Bottom of the lowest band, from local energies, in a simple cubic lattice with space group P23

A particle in the infinite continuum has H = −∇² + V, where

V = −0.4 C₁ − 0.8 C₂ + 0.1 C₃
C₁ = cos x + cos y + cos z
C₂ = sin x sin y sin z
C₃ = cos(2x + y) + cos(2x − y) + cyclic

Lengths are in units of a/2π and energies of (2πħ/a)²/2m, for a cube of side a. Reciprocal vectors G = (h, j, l) have integer entries, and |G|² = h² + j² + l². Bound the least energy E₀, which is measured from V's mean. “+ cyclic” adds the two images, under x → y → z → x, of all the terms before it in its sum.

Bounds are rounded outwards (lower ones down, upper ones up). Percentages come from the printed numbers.

Term by term V ≥ −(0.4×3 + 0.8×1 + 0.1×6) = −2.6, and subdividing the cell proves V ≥ v = −1.28. To improve on E₀ ≥ −1.28, write H = (∇ + ∇S)†·(∇ + ∇S) + ε, with S real and periodic. Here ε = V + ∇²S − |∇S|² is the local energy of exp(−S). The first term is nonnegative and annihilates exp(−S), so min ε ≤ E₀ ≤ max ε (Barta).

Build S from C₁, C₂ and C₃. Each symmetrized wave C below has −∇²C = tC, so its coefficient in ∇Cᵢ·∇Cⱼ is that in CᵢCⱼ times (tᵢ + tⱼ − t)/2.

wave | t | size at most
C₁ | 1 | 3
C₂ | 3 | 1
C₃ | 5 | 6
C₄ = cos(x + y) + cos(x − y) + cyclic | 2 | 6
C₅ = cos 2x + cos 2y + cos 2z | 4 | 3
C₆ = cos 2x cos y cos z + cyclic | 6 | 3
C₇ = sin 2x sin y sin z + cyclic | 6 | 3
C₈ = cos(2x + 2y) + cos(2x − 2y) + cyclic | 8 | 6
C₉ = cos(3x + y) + cos(3x − y) + cyclic | 10 | 6
C₁₀ = cos 2x cos 2y cos 2z | 12 | 1
C₁₁ = sin 3x sin 2y sin z + cyclic | 14 | 3
C₁₂ = cos 3x cos y cos 2z + cyclic | 14 | 3
C₁₃ = cos 4x + cos 4y + cos 4z | 16 | 3
C₁₄ = cos(4x + 2y) + cos(4x − 2y) + cyclic | 20 | 6

C₁² = 3/2 + C₄ + (1/2) C₅, so |∇C₁|² = 3/2 − (1/2) C₅
C₁C₂ = (1/2) C₇, so ∇C₁·∇C₂ = −(1/2) C₇
C₁C₃ = (1/2) C₄ + C₅ + 2 C₆ + (1/2) C₈ + (1/2) C₉, so ∇C₁·∇C₃ = C₄ + C₅ − (1/2) C₈ − C₉
C₂² = 1/8 − (1/8) C₅ + (1/16) C₈ − (1/8) C₁₀, so |∇C₂|² = 3/8 − (1/8) C₅ − (1/16) C₈ + (3/8) C₁₀
C₂C₃ = −(1/2) C₇ + (1/2) C₁₁, so ∇C₂·∇C₃ = −(1/2) C₇ − (3/2) C₁₁
C₃² = 3 + C₅ + 4 C₆ + 4 C₁₂ + C₁₃ + (1/2) C₁₄, so |∇C₃|² = 15 + 3 C₅ + 8 C₆ − 8 C₁₂ − 3 C₁₃ − (5/2) C₁₄

For S = s₁C₁ + s₂C₂ + s₃C₃, ε has mean −1.5 s₁² − 0.375 s₂² − 15 s₃², and its terms include C₁ times −0.4 − s₁, C₂ times −0.8 − 3 s₂ and C₃ times 0.1 − 5 s₃.

The coefficients −0.4, −4/15 and 0.02 would make ∇²S cancel V. Tuned for a term-by-term estimate, S = −0.25 C₁ − 0.26 C₂ + 0.02 C₃ gives
ε = −0.1251 − 0.15 C₁ − 0.02 C₂ + 0.01 C₄ + 0.0485 C₅ − 0.0032 C₆ + 0.0598 C₇ − 0.000775 C₈ − 0.01 C₉ − 0.02535 C₁₀ − 0.0156 C₁₁ + 0.0032 C₁₂ + 0.0012 C₁₃ + 0.001 C₁₄.
The waves add up to at most 1.0205 in size, so E₀ ≥ −1.146.

Tuned for the true minimum, S = −0.26 C₁ − 0.22 C₂ + 0.019 C₃ gives
ε = −0.124965 − 0.14 C₁ − 0.14 C₂ + 0.005 C₃ + 0.00988 C₄ + 0.048647 C₅ − 0.002888 C₆ + 0.05302 C₇ − 0.001915 C₈ − 0.00988 C₉ − 0.01815 C₁₀ − 0.01254 C₁₁ + 0.002888 C₁₂ + 0.001083 C₁₃ + 0.0009025 C₁₄.
At (π/2, π/2, π/2), ε ≈ −0.406, and subdivision proves −0.408 ≤ ε ≤ 0.40 everywhere.

Since min ε is concave in S, it can be maximized numerically, and then proved by subdivision. The listed waves join S in order of their terms' sizes in the last ε above. The shortfall is measured from the upper end of −0.24428 ≤ E₀ ≤ −0.24427, which Ritz's method and a Schur complement give in 548 fully symmetric functions (the ground state is positive, so it has that symmetry).

waves in S | rounded coefficients of C₁, C₂, C₃ | E₀ ≥ | relative shortfall | time
C₁, C₂ and C₃ | −0.26, −0.22, 0.019 | −0.395 | 62% | 0.2 s
+ C₅, C₇ | −0.33, −0.23, 0.017 | −0.318 | 30% | 0.8 s
+ C₄, C₉, C₁₁ | −0.34, −0.26, 0.020 | −0.286 | 17% | 1.6 s
+ C₆, C₈, C₁₀, C₁₂, C₁₃, C₁₄ | −0.34, −0.26, 0.021 | −0.273 | 12% | 0.7 s
+ 14 more from the previous row's ε | −0.37, −0.26, 0.019 | −0.2502 | 2.4% | 1.0 s

Add one wave to C₁, C₂ and C₃ and optimize again, for six of the eleven others. C₄ with a rounded coefficient of −0.011 gives E₀ ≥ −0.376 (removing 13% of the shortfall), C₅ with 0.015 gives −0.323 (48%), C₇ with 0.0072 gives −0.368 (18%), C₉ with 0.00063 gives −0.390 (3.3%) and C₁₀ with 0.0019 gives −0.389 (4.0%). C₁₁ removes little or nothing.

Second-order perturbation theory gives −0.4²×(3/2)/1 − 0.8²×(1/8)/3 − 0.1²×3/5 ≈ −0.2727, which is provably too low, by about 12% of |E₀|.